Building the Kantorovich potential of three electrons on 8 sites of a face-centred cubic lattice

A finite lattice model has three electrons, at most one per site. With coordinates in units of 1/√2, the sites are A (0,0,0), B (1,0,1), C (0,1,1), D (2,1,1), E (1,2,1), F (2,0,2), G (1,1,2), H (2,2,2). The Coulomb pair energy 36/r is rounded to w = 36, 25, 21, 18, 15 at squared distances r² = 1, 2, 3, 4, 6. The mean occupations are ρ = A 0.3, B 0.2, C 0.2, D 0.6, E 0.6, F 0.3, G 0.5, H 0.3. A plan is a mixture of configurations (lists of occupied sites) with these means, and V is the least mean repulsion of any plan. No quantum state with these occupations has less.

The pair energies are
   B  C  D  E  F  G  H
A 36 36 21 21 18 21 15
B    36 36 25 36 36 21
C       25 36 21 36 21
D          36 36 36 36
E             21 36 36
F                36 25
G                   36

Given any potential u on the sites, call a configuration's repulsion minus its sum of u its net energy. If c is the lowest of the 56 net energies, averaging gives V ≥ c + Σ u_i ρ_i. Start from u = 0. The lowest configuration is AFH, so V ≥ c = 18 + 15 + 25 = 58.

If every lowest configuration has at most k electrons in a set S, but ρ(S) > k, raising u on S by δ gains δ(ρ(S) − k), until a fuller configuration ties. Each step scans many sets for an S with a large gain. It lists the configurations that are lowest, then one that ties with them soonest and its present net energy. A site written twice counts double, and is raised by 2δ.
1. S = BDEGH has ρ = 2.2 but gets 1 from AFH. BEH has 3 there, at 82, so δ = 24/2 = 12. Now u = (0, 12, 0, 12, 12, 0, 12, 12), c = 46, V ≥ 72.4.
2. S = CDEG has ρ = 1.9 but gets at most 1 from AFH, BEH. ADE has 2 there, at 78 − 12 − 12 = 54, so δ = 8. Now u = (0, 12, 8, 20, 20, 0, 20, 12), c = 38, V ≥ 79.6.
3. S = DEFGH has ρ = 2.3 but gets 2 from ADE, ADG, AEG, BEH. DEG has 3 there, at 108 − 20 − 20 − 20 = 48, so δ = 10. Now u = (0, 12, 8, 30, 30, 10, 30, 22), c = 18, V ≥ 82.6.
4. S = BCDF has ρ = 1.3 but gets at most 1 from ADE, ADG, AEG, BEH, DEG. CDH has 2 there, at 82 − 8 − 30 − 22 = 22, so δ = 4. Now u = (0, 16, 12, 34, 30, 14, 30, 22), c = 14, V ≥ 83.8.
5. S = BCFG has ρ = 1.2 but gets at most 1 from ADE, ADG, BEH, CDH, DEG. CFH has 2 there, at 67 − 12 − 14 − 22 = 19, so δ = 5. Now u = (0, 21, 17, 34, 30, 19, 35, 22), c = 9, V ≥ 84.8.
6. S = ACE has ρ = 1.1 but gets 1 from ADG, BEH, CDH, CFH, DEG, EFG. AEF has 2 there, at 60 − 30 − 19 = 11, so δ = 2. Now u = (2, 21, 19, 34, 32, 19, 35, 22), c = 7, V ≥ 85.
7. S = BDF has ρ = 1.1 but gets 1 from ADG, AEF, BEH, CDH, CFH, DEG, EFG. DEF has 2 there, at 93 − 34 − 32 − 19 = 8, so δ = 1. Now u = (2, 22, 19, 35, 32, 20, 35, 22), c = 6, V ≥ 85.1.
8. S = ABBCCDEFG has ρ = 3.1 but gets 3 from ADG, AEF, BEH, CDH, CFH, DEF, DEG, EFG. CEF has 4 there, at 78 − 19 − 32 − 20 = 7, so δ = 1. Now u = (3, 24, 21, 36, 33, 21, 36, 22), c = 3, V ≥ 85.2.

The lowest configurations can now be mixed into ρ, and such a plan attains the bound:
probability | configuration | repulsion | sum of u
0.3 | ADG | 21 + 21 + 36 = 78 | 75
0.2 | BEH | 25 + 21 + 36 = 82 | 79
0.2 | DEG | 36 + 36 + 36 = 108 | 105
0.1 | CEF | 36 + 21 + 21 = 78 | 75
0.1 | CFH | 21 + 21 + 25 = 67 | 64
0.1 | DEF | 36 + 36 + 21 = 93 | 90
Hence V = 0.3·78 + 0.2·82 + 0.2·108 + 0.1·78 + 0.1·67 + 0.1·93 = 85.2, which is 32.85 below the mean field, Σ_{i<j} w_ij ρ_i ρ_j = 118.05. Relative to that 32.85, the gap was 83% initially, 17% after step 2, 4.3% after step 4, 0.61% after step 6 and 0.30% after step 7.

A state with this density exceeds V by its mean net energy above c. The next configurations are BDE (1 above), BEF (1 above), BEG (1 above), CDF (1 above), CDG (1 above) and ADE (3 above), which ties with two others. So any state with this density, quantum or classical, whose repulsion is at most 85.3 has at least 90% of its probability on the nine lowest ones.